Cutting a 12-site piece of the triangular lattice into fragments: lower bounds in the extended Hubbard model

The sites, with one orbital each, lie on a triangular grid:

 1   2   3   4
   5       6
     7   8   9  10
  11          12

The 16 nearest-neighbour bonds are 1–2–3–4, 7–8–9–10, 1–5, 2–5, 3–6, 4–6, 5–7, 6–8, 6–9, 7–11, 9–12 and 10–12. The Hamiltonian is H = −t Σ hᵢⱼ + U Σ nᵢ↑nᵢ↓ + V Σ (nᵢ − 1)(nⱼ − 1), where hᵢⱼ = Σσ (c†ᵢσ cⱼσ + h.c.) hops along a bond. Here t = −1, U = 8 and V = 1.5 on the bonds, so energies are in units of |t|.

We bound E₀, the lowest energy of this finite lattice model with 14 electrons, using interacting pieces of at most five sites.

Bounds are rounded outwards (lower ones down, upper ones up, after a tiny safety margin that can shift even round values). Gaps and percentages come from the printed numbers.

From above, the best determinant found, which breaks spin symmetry with |n↑ − n↓| up to 0.94, gives 8.709 and a Lanczos vector of spin 0 over 627,264 determinants gives E₀ ≤ 6.177, with a hopping energy of −13.3. For a lower bound, put xᵢ = nᵢ − 1 and qᵢ = xᵢ²/2. Since Σxᵢ = 2, the on-site terms equal 8Σqᵢ + 8, and any multiple μ(Σxᵢ − 2) can be subtracted. If H is cut into pieces, E₀ is at least the sum of their lowest eigenvalues, each taken over all electron numbers N and spins S (Anderson's bound).

Start with the bonds. Each term is shared equally among those of the 16 pieces that contain it. Here μ = 4.8, which leaves a constant of 17.6. Like pieces share a row.

piece | how many | N, S | energy ≥
h₁₂ + 4q₁ + (8/3)q₂ − 2.4x₁ − 1.6x₂ + 1.5x₁x₂ | 3 | 2, 0 | −1.345
h₂₃ + (8/3)(q₂ + q₃) − 1.6(x₂ + x₃) + 1.5x₂x₃ | 4 | 2, 0 | −1.501
h₃₆ + (8/3)q₃ + 2q₆ − 1.6x₃ − 1.2x₆ + 1.5x₃x₆ | 3 | 2, 0 | −1.653
h₄₆ + 4q₄ + 2q₆ − 2.4x₄ − 1.2x₆ + 1.5x₄x₆ | 3 | 2, 0 | −1.551
h₆₉ + 2(q₆ + q₉) − 1.2(x₆ + x₉) + 1.5x₆x₉ | 1 | 2, 0 | −1.766
h₇,₁₁ + (8/3)q₇ + 8q₁₁ − 1.6x₇ − 4.8x₁₁ + 1.5x₇x₁₁ | 1 | 3, 1/2 | −1.569
h₁₀,₁₂ + 4(q₁₀ + q₁₂) − 2.4(x₁₀ + x₁₂) + 1.5x₁₀x₁₂ | 1 | 3, 1/2 | −1.401

So E₀ ≥ 17.6 − 3×1.345 − 4×1.501 − 3×1.653 − 3×1.551 − 1.766 − 1.569 − 1.401 = −6.787. The pieces' ground states disagree: ⟨q₁₀⟩ is 0.205 in {9, 10} but 0.250 in {10, 12} (the symmetry-averaged trial state has 0.101). Moving a little of a term to the piece where it contributes the higher energy raises the sum.

The next table tunes the shares, then adds a free-electron piece that spans the whole graph (its minimum is −Σ|one-electron levels|), and then lets overlapping pieces trade terms Sᵢ·Sⱼ, xᵢxⱼ and longer hops that cancel in the sum. Each entry has its own tuned μ. A piece that lies inside a larger one is dropped.

pieces | how many | sites in each | equal | tuned | free piece | trades | gap/hopping energy | seconds
bonds | 16 | 2 | −6.77 | −6.17 | 0.71 | 0.71 | 41% | 1.3
stars (a site and its neighbours) | 7 | 4–5 | 3.48 | 5.09 | 5.09 | 5.15 | 7.7% | 2.9
connected triples | 23 | 3 | −0.63 | 2.83 | 3.18 | 3.46 | 20% | 5.5
connected sets of four | 36 | 4 | 0.48 | 4.82 | 4.82 | 4.88 | 9.8% | 33

For the stars, the three steps remove 60%, 0% and 2% of the equal shares' gap.

Here is a whole certificate on the stars, with the shares from the column “tuned” rounded. Here μ = 2.35, which leaves a constant of 12.7. A piece's slack is its mean in the trial state less its bound.

piece | copies | N, S | energy ≥ | slack
0.7h₁₂ + 0.3h₁₅ + 0.45h₂₃ + 0.5h₂₅ + 3.95q₁ + 5.45q₂ + 0.9q₃ + 1.6q₅ − 1.1x₁ − 1.7x₂ − 0.3x₃ − 0.25x₅ + x₁x₂ + 0.4x₁x₅ + 0.7x₂x₃ + 0.75x₂x₅ | 1 | 4, 1 | −0.870 | 0.142
0.3h₁₂ + 0.7h₁₅ + 0.5h₂₅ + 0.45h₅₇ + 4.05q₁ + 1.7q₂ + 5.2q₅ + 0.95q₇ − 1.25x₁ − 0.3x₂ − 1.6x₅ − 0.25x₇ + 0.5(x₁x₂ + x₅x₇) + 1.1x₁x₅ + 0.75x₂x₅ | 1 | 5, 1/2 | −0.880 | 0.106
0.55h₂₃ + 0.9h₃₄ + 0.6h₃₆ + 0.4h₄₆ + 0.85q₂ + 5.8q₃ + 4.9q₄ + 0.75q₆ − 0.35x₂ − 1.4x₃ − 1.15x₄ + 0.15x₆ + 0.8x₂x₃ + 0.45x₃x₄ − 0.15x₄x₆ | 1 | 4, 0 | −1.116 | 0.210
0.1h₃₄ + 0.4h₃₆ + 0.6h₄₆ + 0.65h₆₈ + 0.45h₆₉ − 0.05h₈₉ + 1.3q₃ + 3.1q₄ + 5.8q₆ + 0.85q₈ + 0.45q₉ − 0.65x₃ − 1.2x₄ − 2.1x₆ − 0.3x₈ − 0.2x₉ + 1.05x₃x₄ + 1.5x₃x₆ + 1.65x₄x₆ + 0.5x₆x₈ + 0.65x₆x₉ + 0.3x₈x₉ | 1 | 6, 0 | −1.231 | 0.189
0.55h₅₇ + 0.6h₇₈ + h₇,₁₁ + 1.2q₅ + 6.75q₇ + 1.25q₈ + 8q₁₁ − 0.5(x₅ + x₈) − 1.9x₇ − 2.35x₁₁ + x₅x₇ + 0.85x₇x₈ + 1.5x₇x₁₁ | 1 | 4, 1 | −1.027 | 0.199
0.45(h₆₈ + h₈₉) + 0.15h₆₉ + 0.4h₇₈ + 0.85(q₆ + q₉) + 0.3q₇ + 4.9q₈ − 0.15x₆ − 0.2(x₇ + x₉) − 1.2x₈ + 0.5x₆x₈ + 0.05x₆x₉ + 0.65(x₇x₈ + x₈x₉) | 1 | 4, 1 | −0.760 | 0.185
−0.1h₆₈ + 0.4h₆₉ + 0.6h₈₉ + h₉,₁₀ + h₉,₁₂ + h₁₀,₁₂ + 0.6q₆ + q₈ + 6.7q₉ + 8(q₁₀ + q₁₂) − 0.25x₆ − 0.35x₈ − 1.95x₉ − 2.35(x₁₀ + x₁₂) + 0.5x₆x₈ + 0.8x₆x₉ + 0.55x₈x₉ + 1.5(x₉x₁₀ + x₉x₁₂ + x₁₀x₁₂) | 1 | 5, 1/2 | −1.780 | 0.110

So E₀ ≥ 12.7 − 0.870 − 0.880 − 1.116 − 1.231 − 1.027 − 0.760 − 1.780 = 5.036. The slacks add up to 1.141, which is this certificate's gap, and 18% of that lies in the piece on {2, 3, 4, 6}. The best entry in the table of all the cuts gives 5.15 ≤ E₀ ≤ 6.177.